Comparing six minima of two electrons on six charges 3/4

Two electrons move in the continuum around fixed charges 3/4, 3/4, 3/4, 3/4, 3/4 and 3/4. In atomic units Ĥ has their kinetic energy and all Coulomb energies, including C/R among the centres. E(R) is the lowest level of the symmetry named:
(a) X(1) and X(2) are the poles of a regular octahedron with every edge R, and X(3), X(4), X(5) and X(6) go round its equator: ¹A₁g of Oh
(b) X(2), X(3), X(4), X(5) and X(6) go round a regular pentagon, at a distance R from X(1) at its centre: ¹A₁′ of D5h
(c) X(1) is the apex of a pentagonal pyramid with every edge R, and X(2), X(3), X(4), X(5) and X(6) go round its base: ¹A₁ of C5v
(d) X(2) and X(3) are the poles of a trigonal bipyramid and X(4), X(5) and X(6) its equator, all at a distance R from X(1) at its centre: ¹A₁′ of D3h
(e) A right triangular prism with every edge R has X(1), X(2) and X(3) at its base, and X(4), X(5) and X(6) above them in that order: ¹A₁′ of D3h
(f) X(1), X(2) and X(3) form an equilateral triangle of side 2R, and X(4), X(5) and X(6) are the midpoints of the sides opposite them, in that order: ¹A₁′ of D3h
How do their minima over R compare?

Bounds are rounded outwards (lower ones down, upper ones up). Differences between minima and their percentages come from the printed bounds.

At sizes chosen from an uncertified scan of each curve, correlated Gaussians give upper bounds. Lower bounds come from Bazley's projection of the repulsion, or from Temple's inequality weighted by the inverse kinetic energy, with Bazley's bound on the next level of the same symmetry. Near each minimum:

curve | C | enclosures of E at sizes R
(a) | 12·(9/16)/1 + 3·(9/16)/1.414 ≈ 7.943 | [−0.4240479, −0.4240342] at 4.16, [−0.4240690, −0.4240567] at 4.2, [−0.4240523, −0.4240388] at 4.25
(b) | 5·(9/16)/1 + 5·(9/16)/1.1756 + 5·(9/16)/1.9021 ≈ 6.684 | [−0.4490079, −0.4489847] at 3.84, [−0.4490464, −0.4490216] at 3.9, [−0.4490085, −0.4489818] at 3.96
(c) | 10·(9/16)/1 + 5·(9/16)/1.618 ≈ 7.363 | [−0.4258090, −0.4257660] at 4.15, [−0.4258921, −0.4258450] at 4.23, [−0.4258195, −0.4257650] at 4.35
(d) | 5·(9/16)/1 + 6·(9/16)/1.414 + 3·(9/16)/1.732 + (9/16)/2 ≈ 6.455 | [−0.4731704, −0.4730774] at 3.41, [−0.4733519, −0.4732541] at 3.5, [−0.473193, −0.473080] at 3.62
(e) | 9·(9/16)/1 + 6·(9/16)/1.414 ≈ 7.449 | [−0.4179461, −0.4179313] at 4.13, [−0.4179681, −0.4179546] at 4.18, [−0.4179451, −0.4179271] at 4.24
(f) | 9·(9/16)/1 + 3·(9/16)/1.732 + 3·(9/16)/2 ≈ 6.881 | [−0.4544975, −0.4544238] at 4.26, [−0.4546495, −0.4545699] at 4.4, [−0.4545296, −0.4544367] at 4.6

Scaling lengths by R turns R²Ĥ into a kinetic energy plus R times a fixed potential, so R²E is concave and lies above its chords. The chords through those sizes bound the minimum, and chords through further ones, which are not listed, show that E is higher in the rest of the range given. Where that range is open at one end or both, bounds without the electrons' repulsion cover what remains. A minimum over less than all R may be only local.

curve | sizes solved | range | R at the minimum | minimum | above (d)
(a) | 13 | R ≤ 10.8 | 4.16 to 4.25 | [−0.424077, −0.4240567] | [0.0491771, 0.0493613] (±0.19%)
(b) | 14 | R ≤ 9.2 | 3.84 to 3.96 | [−0.449058, −0.4490216] | [0.0241961, 0.0243964] (±0.41%)
(c) | 14 | R ≤ 8.3 | 4.15 to 4.35 | [−0.425943, −0.4258450] | [0.0473111, 0.0475730] (±0.28%)
(d) | 13 | R ≤ 9.5 | 3.41 to 3.62 | [−0.473418, −0.4732541] | —
(e) | 14 | R ≤ 7.8 | 4.13 to 4.24 | [−0.417980, −0.4179546] | [0.0552741, 0.0554634] (±0.17%)
(f) | 15 | R ≤ 7.7 | 4.26 to 4.6 | [−0.454817, −0.4545699] | [0.0184371, 0.0188481] (±1.1%)

The minima are ordered (d) < (f) < (b) < (c) < (a) < (e). At R = 3.5, (d) is at least 0.0184371 below each of the others anywhere in its range. Nothing is proved about other shapes.